Ground-state bootstrap of a circuit of six Josephson junctions on three islands

Superconducting islands 1, 2 and 3 and the ground, 0, are joined by the junctions 1–0 (area 2), 1–2 (flux phase π/2), 1–3, 2–0 (area 0.5, two pairs at a time), 2–3 (flux phase π/2) and 3–0. A junction of the default area, 1, has capacitance C and Josephson energy 2, in units of e²/2C. H = 4nᵀc⁻¹n + V, where c is the capacitance matrix in units of C, nⱼ = −i ∂/∂φⱼ counts Cooper pairs, with no cut-off, and
  V = −4 cos φ₁ − 2 cos φ₃ − 2 cos(φ₁ − φ₃) + 2 sin(φ₁ − φ₂) − cos 2φ₂ + 2 sin(φ₂ − φ₃).
Bound the ground energy E₀ on both sides.

Bounds are rounded outwards (lower ones down, upper ones up). Gaps and growth factors come from the printed numbers.

Here c = [4, −1, −1; −1, 2.5, −1; −1, −1, 3], so the charging energy is (52n₁² + 64n₁n₂ + 56n₁n₃ + 88n₂² + 80n₂n₃ + 72n₃²)/37. The ground state is invariant under (φ₁, φ₂, φ₃) → (−φ₁, −φ₂ + π, −φ₃). For an angle θ, write i[H, θ] = 2κm with [θ, m] = i, and V′ = i[m, V]. The stationarity of m sin tθ is the recursion 2κt⟨m cos tθ m⟩ = ⟨V′ sin tθ⟩ − ½κt³⟨cos tθ⟩. For instance, at t = 1:
  θ = φ₁: κ = 52/37, m = (13n₁ + 8n₂ + 7n₃)/13, V′ = (52 sin φ₁ + 14 sin φ₃ + 12 sin(φ₁ − φ₃) + 10 cos(φ₁ − φ₂) + 16 sin 2φ₂ + 2 cos(φ₂ − φ₃))/13
    ⟨m cos θ m⟩ = (962 − 338⟨cos φ₁⟩ + 185⟨sin φ₂⟩ + 222⟨cos φ₃⟩ − 962⟨cos 2φ₁⟩ − 259⟨cos(φ₁ + φ₃)⟩ + 259⟨cos(φ₁ − φ₃)⟩ − 222⟨cos(2φ₁ − φ₃)⟩ + 185⟨sin(2φ₁ − φ₂)⟩ − 296⟨cos(φ₁ + 2φ₂)⟩ + 37⟨sin(φ₁ + φ₂ − φ₃)⟩ + 37⟨sin(φ₁ − φ₂ + φ₃)⟩ + 296⟨cos(φ₁ − 2φ₂)⟩)/1352
  θ = φ₁ − φ₃: κ = 68/37, m = (6n₁ − 2n₂ − 11n₃)/17, V′ = (24 sin φ₁ − 22 sin φ₃ + 34 sin(φ₁ − φ₃) + 16 cos(φ₁ − φ₂) − 4 sin 2φ₂ + 18 cos(φ₂ − φ₃))/17
    ⟨m cos θ m⟩ = (629 + 407⟨cos φ₁⟩ + 444⟨cos φ₃⟩ − 578⟨cos(φ₁ − φ₃)⟩ + 333⟨sin(φ₁ − φ₂)⟩ + 296⟨sin(φ₂ − φ₃)⟩ − 444⟨cos(2φ₁ − φ₃)⟩ − 407⟨cos(φ₁ − 2φ₃)⟩ − 629⟨cos(2φ₁ − 2φ₃)⟩ + 296⟨sin(2φ₁ − φ₂ − φ₃)⟩ + 74⟨cos(φ₁ + 2φ₂ − φ₃)⟩ + 333⟨sin(φ₁ + φ₂ − 2φ₃)⟩ − 74⟨cos(φ₁ − 2φ₂ − φ₃)⟩)/2312

For a real periodic F, H is the local energy ε = (H exp F)/exp F plus a positive form in the operators ∂ⱼ − ∂ⱼF. Take
  F = 0.95 cos φ₁ + 0.46 cos φ₃ + 0.53 cos(φ₁ − φ₃) − 0.42 sin(φ₁ − φ₂) + 0.08 cos 2φ₂ − 0.42 sin(φ₂ − φ₃)
  ∂₁F = −0.95 sin φ₁ − 0.53 sin(φ₁ − φ₃) − 0.42 cos(φ₁ − φ₂)
  ∂₂F = 0.42 cos(φ₁ − φ₂) − 0.16 sin 2φ₂ − 0.42 cos(φ₂ − φ₃)
  ∂₃F = −0.46 sin φ₃ + 0.53 sin(φ₁ − φ₃) + 0.42 cos(φ₂ − φ₃)
  ε = (−277594 − 546636 cos φ₁ − 8988 sin φ₂ − 264820 cos φ₃ + 117325 cos 2φ₁ + 18816 sin(φ₁ + φ₂) + 61180 cos(φ₁ + φ₃) − 212172 cos(φ₁ − φ₃) + 170332 sin(φ₁ − φ₂) − 44200 cos 2φ₂ − 16128 sin(φ₂ + φ₃) + 166384 sin(φ₂ − φ₃) + 38088 cos 2φ₃ + 60420 cos(2φ₁ − φ₃) − 39900 sin(2φ₁ − φ₂) + 24320 cos(φ₁ + 2φ₂) − 7980 sin(φ₁ + φ₂ − φ₃) + 53636 cos(φ₁ − 2φ₃) + 3612 sin(φ₁ − φ₂ + φ₃) − 11592 sin(φ₁ − φ₂ − φ₃) − 24320 cos(φ₁ − 2φ₂) + 14720 cos(2φ₂ + φ₃) − 14720 cos(2φ₂ − φ₃) − 30912 sin(φ₂ − 2φ₃) + 47753 cos(2φ₁ − 2φ₃) − 35616 sin(2φ₁ − φ₂ − φ₃) − 33516 cos(2φ₁ − 2φ₂) − 3392 cos(φ₁ + 2φ₂ − φ₃) − 40068 sin(φ₁ + φ₂ − 2φ₃) + 38808 cos(φ₁ − 2φ₂ + φ₃) + 3392 cos(φ₁ − 2φ₂ − φ₃) − 18816 sin(φ₁ − 3φ₂) + 5632 cos 4φ₂ − 16128 sin(3φ₂ − φ₃) − 35280 cos(2φ₂ − 2φ₃))/185000
A sum of squares proves ε ≥ −5.62, so E₀ ≥ −5.62.

At level L, an operator O combines products of up to L of V's exponentials, and of up to L − 1 with one nⱼ. Every state has ⟨O†O⟩ ≥ 0, and the ground state is stationary and has ⟨O†[H, O]⟩ ≥ 0 too. The least and greatest ⟨H⟩ that they allow bound E₀, by exactly checked semidefinite duals. The gap is from the lower bound to the best trial energy, relative to the zero-point energy, E₀ − min V ≈ 4.66.

L | operators | lower, from ⟨O†O⟩ alone | lower | upper | gap | seconds
1 | 16 | −5.66 | −5.36 | none | 0.092 | 0.1
2 | 108 | −4.966 | −4.9396 | −3.40 | 0.0018 | 65

Trial states give E₀ ≤ −4.35 (a product state) and E₀ ≤ −4.9311 (all |nⱼ| ≤ 9). The bootstrap's upper bound can't pass about −4.59, the ground energy with n shifted by (0.5, 0.5, 0.5), whose commutators are the same. With constraints left out at level 2:

restriction | lower | distance from the best trial energy grows by
no product of two exponentials | −4.993 | ×7.3
no new operator uses φ₁ − φ₂ | −4.945 | ×1.6
no new operator uses φ₂ − φ₃ | −4.948 | ×2.0

The constraints bound other means too. The last two columns are uncertified.

mean of | certified at level 2, with ⟨H⟩ ≤ the trial energy | an optimum of ⟨O†O⟩ ≥ 0 at level 1 | product state
cos φ₁ | [0.7976, 0.8039] | 0.80 | 0.82
sin(φ₁ − φ₂) | [−0.176, −0.099] | −0.31 | −0.046

The harmonic approximation min V + ½Σω, with min V ≈ −9.591 and ω ≈ 3.12, 3.47, 5.15, gives −3.721, which is provably too high.